Weighted cluster bounds for the ionic t–V model on a chain with four-rings, pentagons and four sites per cell at n = 1/2

Spinless fermions move on an infinite one-dimensional lattice with sites A, B, C and D in each cell. Each cell's bonds, with the far end's cell offset in brackets, are of five types:
  α: A–B, C–D
  β: A–C
  γ: B–D
  δ: A–A(1), C–C(1)
  ζ: B–D(1)
Coordination numbers are 4 for A and C, and 3 for B and D.

  H = Σ_bonds [−t T_ij + V q_i q_j] + Σ_sites ε q_i,

with T_ij = c†_i c_j + h.c. and q_i = n_i − ½. Here t = 1 and V = 6; ε = 0.25 on A and C; ε = −0.25 on B and D. There are n = 1/2 fermions per site, or 2 per cell, and e is the ground-state energy per site. How well do clusters of 2 to 14 sites bound e from below?

Bounds are rounded outwards (lower ones down, upper ones up), and levels are rounded down unless marked “about”. Gaps come from the printed numbers.

Single bonds. Sharing each site's terms equally among its bonds writes H − μ Σ q_i, with μ = −2, as a sum of two-site operators h.
  α, 2 per cell (1 = A, 2 = B): h = −T_12 + 6 q_1 q_2 + 0.5625 q_1 + (7/12) q_2. With N = 0 to 2 fermions the lowest levels are 89/96, −2.5001 and 199/96.
  β, 1 per cell (1 = A, 2 = C): h = −T_12 + 6 q_1 q_2 + 0.5625(q_1 + q_2). The levels are 0.9375, −2.5 and 2.0625.
  γ, 1 per cell (1 = B, 2 = D): h = −T_12 + 6 q_1 q_2 + (7/12)(q_1 + q_2). The levels are 11/12, −2.5 and 25/12.
  δ, 2 per cell (1 = A, 2 = A): the same h as β.
  ζ, 1 per cell (1 = B, 2 = D): the same h as γ.
A cell has ⟨Σ q_i⟩ = 0, so e ≥ [2 × (−2.5001) − 2.5 − 2.5 + 2 × (−2.5) − 2.5]/4 ≥ −4.3751.

Upper bounds come from trial states. Uncorrelated sites, filled at random so as to minimize just the on-site terms, have energy 1. A Hartree–Fock state in a doubled cell (densities that differ by up to 0.97 on equivalent sites) gives e ≤ −2.11775. Matrix-product states of bond dimension 16 and 40 give e ≤ −2.14366 and −2.14376. A gap is the distance from a lower bound to −2.14376, relative to the energy 1 + 2.14376 = 3.14376 gained over the uncorrelated sites.

Anderson's clusters. Averaging a ground state over the lattice's symmetries keeps its energy and gives equivalent terms equal means. The equivalent sites are A ~ C and B ~ D. So if a cluster operator h has the same total coefficient, for each type of term, as one cell of H − μ Σ q_i, then 4e = ⟨h⟩, which is at least the lowest level λ of h over all sectors of particle number. Each bound has its own best μ, and a cluster's means refer to a mixture of the lowest states of h with the right density. Several clusters (I, II, …) may share h, and then their λ add. In equal sharing, each of them counts once for every symmetric copy that it has per cell. The table gives the lower bound on e when each total is shared equally, and when the shares are optimized. Sites are named by position, so B1 is site B of cell 1.
row | sites | shape | bonds | largest sector | equal weights | optimized | gap | seconds
(a) | A0 B0 C0; B0 D0 D1; A0 B0 A1 | path; path; path | 1α 1β; 1γ 1ζ; 1α 1δ | 3 | −3.18858 | −3.15748 | 32% | <0.1
(b) | A0 B0 C0 D0; A0 B0 A1 D1 | 4-ring; path | 2α 1β 1γ; 1α 1δ 1ζ | 6 | −3.35517 | −3.33274 | 38% | <0.1
(c) | A0 B0 D0 D1; A0 B0 C0 A1 | star; star | 1α 1γ 1ζ; 1α 1β 1δ | 6 | −2.94135 | −2.93019 | 25% | <0.1
(d) | A0 B0 C0 D0 D1; A0 B0 C0 D0 C1 | 4-ring, one dangling site; 4-ring, one dangling site | 2α 1β 1γ 1ζ; 2α 1β 1γ 1δ | 10 | −3.09688 | −2.89592 | 24% | 0.1
(e) | A0 B0 C0 D0 D1; A0 A1 B1 C1 A2 | 4-ring, one dangling site; star | 2α 1β 1γ 1ζ; 1α 1β 2δ | 10 | −2.87102 | −2.82504 | 22% | 0.2
(f) | A0 B0 C0 D0 C1 D1 | 4-ring, two 5-rings | 3α 1β 1γ 1δ 1ζ | 20 | −2.51825 | −2.38515 | 7.7% | 0.1
(g) | A0 B0 C0 D0 A1 C1 D1 | two 4-rings, three 5-rings | 3α 2β 1γ 2δ 1ζ | 35 | −2.42425 | −2.35508 | 6.7% | 0.1
(h) | A0 B0 A1 B1 C1 D1 A2 | 4-ring, two 5-rings, one dangling site | 3α 1β 1γ 2δ 1ζ | 35 | −2.34601 | −2.23918 | 3.0% | 0.2
(i) | A0 B0 C0 D0 A1 B1 C1 D1 | three 4-rings, four 5-rings | 4α 2β 2γ 2δ 1ζ | 70 | −2.34039 | −2.33987 | 6.2% | <0.1
(j) | A0 B0 A1 B1 C1 D1 A2 D2 | 4-ring, two 5-rings, two dangling sites | 3α 1β 1γ 2δ 2ζ | 70 | −2.55514 | −2.23836 | 3.0% | 0.2
(k) | A0 B0 C0 D0 A1 B1 C1 D1 D2 | three 4-rings, four 5-rings, one dangling site | 4α 2β 2γ 2δ 2ζ | 126 | −2.47567 | −2.31984 | 5.6% | 0.3
(l) | A0 B0 D0 A1 B1 C1 D1 A2 D2 | 4-ring, two 5-rings, three dangling sites | 3α 1β 2γ 2δ 2ζ | 126 | −2.51214 | −2.22212 | 2.5% | 0.3
(m) | A0 B0 C0 A1 B1 C1 D1 A2 C2 D2 | three 4-rings, six 5-rings | 4α 3β 1γ 4δ 2ζ | 252 | −2.30385 | −2.19923 | 1.8% | 0.5
(n) | A0 B0 C0 D0 A1 B1 C1 D1 A2 B2 C2 D2 | five 4-rings, eight 5-rings | 6α 3β 3γ 4δ 2ζ | 924 | −2.33596 | −2.17042 | 0.85% | 1
(o) | A0 B0 C0 A1 B1 C1 D1 A2 B2 C2 D2 A3 C3 D3 | five 4-rings, ten 5-rings | 6α 4β 2γ 6δ 3ζ | 3432 | −2.21867 | −2.15274 | 0.29% | 7
With equal weights (b), (d), (j), (k), (l) and (n) each lose to some smaller cluster. Optimized, (m) with 10 sites beats every equal-weight row. At equal size, optimized (h) beats (g), (j) beats (i) and (l) beats (k) despite having fewer bonds.

Number the sites as listed, from 1. Row (a) has bonds α 12, β 13 in I, γ 12, ζ 13 in II and α 12, δ 13 in III. Its optimized weights, at μ = −0.142, round to
  h on I = −0.667 T_12 − T_13 + 4 q_1 q_2 + 6 q_1 q_3 + 0.133 q_1 + 0.128 q_3 − 0.005 q_2.
  h on II = −T_12 − T_13 + 6 q_1 q_2 + 6 q_1 q_3 − 0.109 q_1 − 0.046 q_2 − 0.046 q_3.
  h on III = −1.333 T_12 − 2 T_13 + 8 q_1 q_2 + 12 q_1 q_3 + 0.266 q_1 + 0.257 q_3 − 0.01 q_2.
With 0, 1, 2, … fermions the lowest levels are about 2.37, −3.023, −3.023, 2.63 on I; 3.10, −3.562, −3.562, 2.90 on II; 4.74, −6.045, −6.045, 5.26 on III. The proved minima give e ≥ [−3.02304 − 3.56175 − 6.04540]/4 ≥ −3.15755. A separate certificate, not shown, has less rounded coefficients, and its own minima over all particle numbers give −3.15748.

Row (e) has bonds α 12 34, β 13, γ 24, ζ 25 in I and α 23, β 24, δ 12 25 in II. Its optimized weights, at μ = −0.01, round to
  h on I = −0.63 T_12 − 0.24 T_34 − 0.41 T_13 − T_24 − T_25 + 8.92 q_1 q_2 + 1.61 q_3 q_4 − 1.71 q_1 q_3 + 6 q_2 q_4 + 6 q_2 q_5 + 0.04 q_1 − 0.1 q_2 − 0.02 q_4 − 0.11 q_5.
  h on II = −1.13 T_23 − 0.59 T_24 − 2(T_12 + T_25)/2 + 1.47 q_2 q_3 + 7.71 q_2 q_4 + 12(q_1 q_2 + q_2 q_5)/2 + 0.24(q_1 + q_5)/2 + 0.12 q_2 + 0.12 q_4 − 0.25 q_3.
The levels are about 5.30, −5.585, −5.585, −5.580, −5.580, 5.11 on I; 5.18, −5.717, −5.20, −4.72, −5.718, 5.41 on II. The proved minima give e ≥ [−5.58500 − 5.71838]/4 ≥ −2.82585. A separate certificate with less rounded coefficients gives −2.82504.

Row (f) has bonds α 12 34 56, β 13, γ 24, δ 35, ζ 26. Its optimized weights, at μ = −0.28, round to
  h = −0.7 T_12 − 1.21 T_34 − 0.09 T_56 − T_13 − T_24 − 2 T_35 − T_26 + 1.83 q_1 q_2 + 4.15 q_3 q_4 + 6.02 q_5 q_6 + 6 q_1 q_3 + 6 q_2 q_4 + 12 q_3 q_5 + 6 q_2 q_6 + 0.05 q_1 + 0.5 q_3 + 0.51 q_5 + 0.06 q_2 − 0.15 q_4 + 0.15 q_6.
The levels are about 9.94, −2.11, −9.538, −9.543, −9.547, −1.96, 11.06. The proved minimum gives e ≥ −9.54688/4 = −2.38672. A separate certificate with less rounded coefficients gives −2.38515.

Row (i) has bonds α 12 34 56 78, β 13 57, γ 24 68, δ 15 37, ζ 28. In its certificate, at μ = 0, h is the sum over rows of the coefficient times the average of the operators.
operators | equal share | mean at equal shares (uncertified) | optimized coefficient, rounded
T_ij on α bonds, total −2:
  T_12, T_78 | 1/2 | 0.11 | −1.01
  T_34, T_56 | 1/2 | 0.11 | −0.99
q_i q_j on α bonds, total 12:
  q_1 q_2, q_7 q_8 | 1/2 | −0.05 | 6.33
  q_3 q_4, q_5 q_6 | 1/2 | −0.06 | 5.67
q_i on A and C, total 0.5:
  q_1, q_7 | 1/2 | −0.01 | 0.27
  q_3, q_5 | 1/2 | 0.02 | 0.23
q_i on B and D, total −0.5:
  q_2, q_8 | 1/2 | 0.01 | −0.15
  q_4, q_6 | 1/2 | −0.02 | −0.35
The terms that leave no choice add −(T_13 + T_57)/2 − (T_24 + T_68)/2 − 2(T_15 + T_37)/2 − T_28 + 6(q_1 q_3 + q_5 q_7)/2 + 6(q_2 q_4 + q_6 q_8)/2 + 12(q_1 q_5 + q_3 q_7)/2 + 6 q_2 q_8.
The levels are about 10.50, 2.77, −3.68, −8.98, −9.359, −9.31, −3.98, 2.79, 10.50. The proved minimum gives e ≥ −9.35948/4 = −2.33987. Equal weights let ⟨q_2⟩ exceed ⟨q_4⟩ by 0.03, and the optimum brings both to about −0.001.

The gap 0.19611 of (i) splits among the terms of H by the difference of their uncertified means:
term | coefficient per site | mean in the bound | in the best trial state | part of the gap
T_ij on α bonds | −0.5 | 0.1056 | 0.1238 | −0.0091
T_ij on β bonds | −0.25 | 0.0240 | 0.1292 | −0.0263
T_ij on γ bonds | −0.25 | 0.6882 | 0.7227 | −0.0086
T_ij on δ bonds | −0.5 | 0.7120 | 0.1324 | 0.2898
T_ij on ζ bonds | −0.25 | 0.3982 | 0.1242 | 0.0685
q_i q_j on α bonds | 3 | −0.0554 | −0.1278 | −0.2172
q_i q_j on β bonds | 1.5 | −0.1589 | −0.2349 | −0.1140
q_i q_j on γ bonds | 1.5 | −0.2157 | −0.2360 | −0.0305
q_i q_j on δ bonds | 3 | −0.2446 | −0.2349 | 0.0291
q_i q_j on ζ bonds | 1.5 | −0.1280 | 0.0151 | 0.2147
q_i on A and C | 0.125 | 0.0012 | −0.0004 | −0.0002
q_i on B and D | −0.125 | −0.0012 | 0.0004 | −0.0002
These approximate parts add up to 0.1960.

Result: −2.15274 ≤ e ≤ −2.14376, a gap of 0.29%. The lower bound comes from row (o), by a separate certificate that is not shown.